18 + 7 unequal charges on the sphere S² with the long-range repulsion −r

25 classical particles lie on the unit sphere in ℝ³: 18 of kind A with charge q = 1 and 7 of kind B with charge q = 3. A pair at chord distance r has the energy qq′ times −r. Enclose the lowest total energy E₀.

Bounds are rounded outwards (lower ones down, upper ones up). Unless stated otherwise, gaps come from the printed bounds.

With t = x·y = 1 − r²/2, two unit charges have f(t) = −(2 − 2t)^(1/2). The zonal polynomials of S² are P₁ = t, P₂ = (3t² − 1)/2, P₃ = (5t³ − 3t)/2, P₄ = (35t⁴ − 30t² + 3)/8, … By the addition theorem, Σ_ij z_i z_j P_k(t_ij) ≥ 0 for any weights z.

First take z = q. Then any h = Σ c_k P_k ≤ f with c₁, c₂, … ≥ 0 gives E₀ ≥ [1521c₀ − 81h(1)]/2, as Σq = 39 and Σq² = 81. That is the Delsarte–Yudin problem for M = 169/9 ≈ 18.778 equal particles. If their low multipoles vanished, a particle's partners would have Σ t^j = M⟨t^j⟩ − 1, with the uniform average ⟨t^j⟩, that is −1, 5.2593, −1, 2.7556, −1, 1.6825, … The best h of degree m touches f at the nodes t of their Gauss or Radau rule, with weights w, and proves 40.5 Σ w f. The table uses the unrounded t and w.
m | t (w) | f(t) | lower bound
1 | −0.056 (17.78) | −1.453 | −1046.5
2 | −1 (4.4), 0.254 (13.38) | −2.000, −1.222 | −1018.2
3 | −0.609 (8.7), 0.473 (9.08) | −1.794, −1.026 | −1009.36
4 | −1 (1.89), −0.354 (8.8), 0.566 (7.08) | −2.000, −1.645, −0.9320 | −1007.27
5 | −0.805 (4.53), −0.123 (7.51), 0.621 (5.74) | −1.900, −1.499, −0.8707 | −1006.532
6 | −1 (0.86), −0.677 (4.87), −0.036 (6.7), 0.635 (5.35) | −2.000, −1.831, −1.439, −0.8539 | −1006.416

A single h touches f at the same t for all pairs, whatever their charges. Instead give pairs of the kinds a and b their own h_ab = c_ab + Σ G_k[a, b] P_k ≤ f. If the matrices G_k are positive semidefinite, each multipole term T_k = ½ Σ_ij q_i q_j G_k[a_i, a_j] P_k(t_ij) is nonnegative, and E is a constant plus Σ_pairs qq′(f − h_ab) + Σ T_k. A certificate of degree 4, checked in interval arithmetic, is
h_AA = −1.34182 + 0.78425 P₁ + 0.16563 P₂ + 0.0613 P₃ + 0.02172 P₄
h_AB = −1.343007 + 0.77599 P₁ + 0.15567 P₂ + 0.05005 P₃ + 0.01337 P₄
h_BB = −1.345518 + 0.76782 P₁ + 0.14631 P₂ + 0.04122 P₃ + 0.00824 P₄
The G_k pass an exact positivity test, with determinants 2.4×10⁻⁶, 1.8×10⁻⁷, 2.2×10⁻⁵, 2.2×10⁻⁷. The constant is qq′c_ab for each pair, less ½q² Σ_k G_k[a, a] for each particle:
E₀ ≥ 153 × (−1.34182) + 378 × (−1.343007) + 189 × (−1.345518) − 9 × 1.0329 − 31.5 × 0.96359 = −1006.907193.

Semidefinite programs give the best certificates. The middle columns are the dual optimum's nearest shell with at least 0.05 partners, as t (partners), and are uncertified.
degree | A around A | A around B | B around B | lower bound | seconds
1 | 0.004 (17) | −0.053 (18) | −0.113 (6) | −1046.3 | 0.06
2 | 0.338 (13.55) | 0.257 (12.85) | 0.17 (4.81) | −1018.0 | 0.09
4 | 0.683 (8.38) | 0.555 (5.37) | 0.432 (3.47) | −1006.904 | 0.2
6 | 0.798 (5.11) | 0.604 (4.59) | 0.45 (3.18) | −1005.858 | 0.3
8 | 0.819 (4.8) | 0.647 (2.45) | 0.467 (3.81) | −1005.6936 | 0.4
13 | 0.827 (4.63) | 0.642 (2.08) | 0.48 (3.79) | −1005.6647 | 0.6
22 | 0.828 (4.54) | 0.643 (2.11) | 0.48 (3.78) | −1005.6630 | 1.2

The best of 800 numerical descents (point group C1) has its nearest pairs in these ranges (up to four in a row).
pairs | t (partners) | energy of all such pairs
A around A | 0.88 to 0.72 (4.33), 0.64 to 0.22 (5.44), 0.13 to −0.22 (4.22), −0.31 to −0.36 (0.22) | −178.3166
A around B | 0.71 to 0.61 (2.43), 0.48 (0.14), 0.42 to 0.41 (0.29), 0.27 to 0.08 (2.86) | −578.4673
B around B | 0.5 to 0.45 (3.43), −0.35 to −0.41 (2), −0.49 (0.29), −0.99 (0.29) | −248.8450
So −1005.6630 ≤ E₀ ≤ −1005.6289. Relative to the correlation energy (the 45.63 saved over random positions), the gap is 1.7% with a single h of degree 6, and with matrices 89% at degree 1, 27% at 2, 2.8% at 4, 0.50% at 6, 0.14% at 8, 0.078% at 13 and 0.075% at 22.

From unrounded values, the last gap comes from T₃ (19%), f − h on AB pairs (19%), f − h on AA pairs (14%), T₉ (8%) and other terms, each no larger (40% in all). In the degree-22 certificate, the top eigenvectors of G₁, G₂, …, times the charges, weight a B 2.96, 2.75, 2.33, 1.74, 0.94 times as much as an A, against the charge ratio 3.